Casimir bounds for a Heisenberg magnet on the infinite Lieb lattice

Site i has spin sᵢ and spin vector Sᵢ (ħ = 1), for which its name also stands. Letters name the sites of a cell, subscripts give the cell's coordinates, and H is the sum of h over all translations. Enclose the ground-state energy per cell, e₀, for
  (a) h = 5a₀₀·b₀₀ + 5a₀₀·c₀₀ + 3a₁₀·b₀₀ + 3a₀₁·c₀₀, with all spins 1/2
  (b) h = 4a₀₀·b₀₀ + 4a₀₀·c₀₀ + 3a₁₀·b₀₀ + 3a₀₁·c₀₀, with all spins 1

Bounds are rounded outwards (lower ones down, upper ones up). Percentages come from the rounded numbers as printed.

(a) Giving each term its own lowest eigenvalue, e₀ ≥ −12. Larger blocks can do better, and the addition of angular momenta solves some of them. Translates of a term count as the same term.

If the spins of two groups of sites add up to p ≥ q, the scalar product of their spin vectors is at least −q(p + 1). Allowing stars (a site with some of its neighbours), write h as the sum of the left sides in
  2a₀₀·(b₀₀ + c₀₀) ≥ −2·(1/2)·2 = −2
  3a₁₁·(c₁₀ + b₀₁ + b₁₁ + c₁₁) ≥ −3·(1/2)·3 = −9/2
The shared terms add up: 2 + 3 = 5 for a₀₀·b₀₀, a₀₀·c₀₀. So e₀ ≥ −13/2 = −6.5.

For an upper bound, take the state, repeated in every cell, with
  b₀₀ + c₀₀ (spin 1) and a₀₀ coupled to spin 1/2 up, with scalar product −1 and ⟨a₀₀ᶻ⟩ = −1/6, ⟨b₀₀ᶻ⟩ = ⟨c₀₀ᶻ⟩ = 1/3
In a group of sites at its largest spin p, Sᵢ acts as sᵢ/p times the group's spin, and an inner bond gives sᵢsⱼ. The moments follow from a rule: if spins p and q are coupled to total spin S with Sᶻ = S, the first has the mean z component [S(S+1) + p(p+1) − q(q+1)]/(2S + 2). A bond between separate factors of the state gives ⟨Sᵢᶻ⟩⟨Sⱼᶻ⟩. This gives ⟨h⟩ = 5·(−1/2) + 5·(−1/2) + 3·(1/3)·(−1/6) + 3·(1/3)·(−1/6) = −16/3 ≤ −5.3333.

Hence −6.5 ≤ e₀ ≤ −5.3333, a gap of 22% of the trial energy's depth below the spectrum's mean (at 0).

(b) Term by term, e₀ ≥ −28.

Allowing stars, write h as the sum of the left sides in
  a₀₀·(b₀₀ + c₀₀) ≥ −1·3 = −3
  3a₁₁·(c₁₀ + b₀₁ + b₁₁ + c₁₁) ≥ −3·1·5 = −15
Here 1 + 3 = 4 for a₀₀·b₀₀, a₀₀·c₀₀. So e₀ ≥ −18.

For an upper bound, take the state, repeated under the translations (x, y) with x + y even, with
  c₂₁ + b₁₂ + b₂₂ + c₂₂ (spin 4) and a₂₂ coupled to spin 3 up, with scalar product −5 and ⟨c₂₁ᶻ⟩ = ⟨b₁₂ᶻ⟩ = ⟨b₂₂ᶻ⟩ = ⟨c₂₂ᶻ⟩ = 15/16, ⟨a₂₂ᶻ⟩ = −3/4
  a₁₀ᶻ = −1
Two cells give e₀ ≤ [4·(−5/4) + 4·(−5/4) + 3·(15/16)·(−1) + 3·(15/16)·(−1) + 4·(−1)·(15/16) + 4·(−1)·(15/16) + 3·(−5/4) + 3·(−5/4)]/2 = −245/16 = −15.3125.

Hence −18 ≤ e₀ ≤ −15.3125, a gap of 18% of the trial energy's depth below the spectrum's mean (at 0).